Lowest level of a nonomino with hard, free and attractive walls

· A · ·
· B C ·
D E F G
H · · I

In the union of these 9 unit squares, a particle has the energy ∫|∇ψ|² + ∮αψ², so that ∂ψ/∂n + αψ = 0 on the boundary. Here α = −2 along the left of DH, the top of D and the top of G; α = 0 (free, or Neumann) along the bottom of H, the bottom of EF and the right of C; and α = ∞ (hard, ψ = 0) on every other wall. Bound the lowest eigenvalue λ, in the continuum, and decide its sign. How does λ respond to a change of one wall?

Bounds are rounded outwards (lower ones down, upper ones up). Gaps come from the printed numbers.

Along a straight run of squares, the energy per unit probability is at least the lowest level of an interval with the same length and end coefficients.

direction | runs | length | α at the ends | level ≥
along x | A, I | 1 | ∞, ∞ | 9.869
along x | BC | 2 | 0, ∞ | 0.616
along x | DEFG | 4 | −2, ∞ | −4.000
along x | H | 1 | −2, ∞ | −3.668
along y | ABE | 3 | 0, ∞ | 0.274
along y | CF | 2 | 0, ∞ | 0.616
along y | DH | 2 | −2, 0 | −4.006
along y | GI | 2 | −2, ∞ | −3.995

No square's two runs are cheaper than D's, so slicing gives λ ≥ −8.006.

From above, try a piecewise bilinear ψ with these corner values:

 ·  0  0  ·  ·
 ·  0  0  0  ·
17  0  0  0  0
 2  0  0  0  0
 0  0  ·  0  0

Summed over A to I, ∫|∇ψ|² = (0 + 0 + 0 + 1104 + 0 + 0 + 0 + 16 + 0)/6 = 560/3 and ∫ψ² = (0 + 0 + 0 + 1308 + 0 + 0 + 0 + 16 + 0)/36 = 331/9. The integral of ψ² is 620/3 where α = −2. So λ ≤ −2040/331 ≤ −6.163.

Hersch's method gives each shared edge its own number p, and adds p∫ψ² over that edge to the energy on one side and −p∫ψ² on the other, which changes nothing in total. Each square then separates into intervals with these Robin coefficients at their ends (α at walls), and λ is at least the lowest square's level. The table gives each interval's two coefficients and its ground state, with rounded constants and coordinates measured within the square, and adds up the exact levels, each rounded down.

square | x ends: ground state | y ends: ground state | level ≥
A | (∞, ∞): sin(πx) | (−4.2, ∞): sinh(4.20(1−y)) | 9.869 − 17.625 = −7.756
B | (∞, 3.3): sin(2.49x) | (−3.7, 4.2): sinh(3.70(1−y) + 1.4) | 6.221 − 13.688 = −7.467
C | (−3.3, 0): cosh(3.31(1−x)) | (0.4, ∞): sin(1.79(1−y)) | −10.949 + 3.206 = −7.743
D | (−2, 3): sinh(1.98(1−x) + 0.80) | (2, −2): exp(2y) | −3.939 − 4.000 = −7.939
E | (−3, 2.7): cosh(3.00(1−x) + 1.5) | (0, 3.7): cos(1.25y) | −9.005 + 1.552 = −7.453
F | (−2.7, 2): cosh(2.70(1−x) + 0.95) | (0, −0.4): cosh(0.678y) | −7.310 − 0.460 = −7.770
G | (−2, ∞): sinh(1.92(1−x)) | (4.2, −2): sinh(1.97y + 0.51) | −3.668 − 3.890 = −7.558
H | (−2, ∞): sinh(1.92(1−x)) | (0, −2): cosh(2.07y) | −3.668 − 4.266 = −7.934
I | (∞, ∞): sin(πx) | (∞, −4.2): sinh(4.20y) | 9.869 − 17.625 = −7.756

Hence λ ≥ −7.939, set by D. Subdividing tightens this. Each row below uses the optimal p on its grid for the lower bound, and Rayleigh–Ritz with piecewise biquadratic functions for the upper one. The best trial state's kinetic energy is 8.54. Graded parts grow as 1:3:5:… from both ends.

parts per side | numbers p | functions | lower | upper | gap/kinetic energy | time
1 | 9 | 32 | −7.935 | −7.632 | 3.5% | 9 ms
2 equal | 54 | 138 | −7.904 | −7.783 | 1.4% | 20 ms
4 graded | 252 | 566 | −7.873 | −7.820 | 0.62% | 40 ms
8 graded | 1080 | 2286 | −7.856 | −7.832 | 0.28% | 0.1 s
16 graded | 4464 | 9182 | −7.8463 | −7.8365 | 0.11% | 0.4 s

The attraction pulls λ below zero, which the bilinear trial state is the first to prove.

With a single wall changed, the same two methods give these enclosures of λ, for seven of the 14 walls.

wall | α | lower | upper
left of DH | −2 → 0 | −2.307 | −2.238
bottom of EF | 0 → ∞ | −7.845 | −7.831
bottom of H | 0 → ∞ | −7.840 | −7.825
top of D | −2 → 0 | −3.791 | −3.783
right of C | 0 → ∞ | −7.850 | −7.835
top of G | −2 → 0 | −7.850 | −7.835
bottom of I | ∞ → 0 | −7.850 | −7.835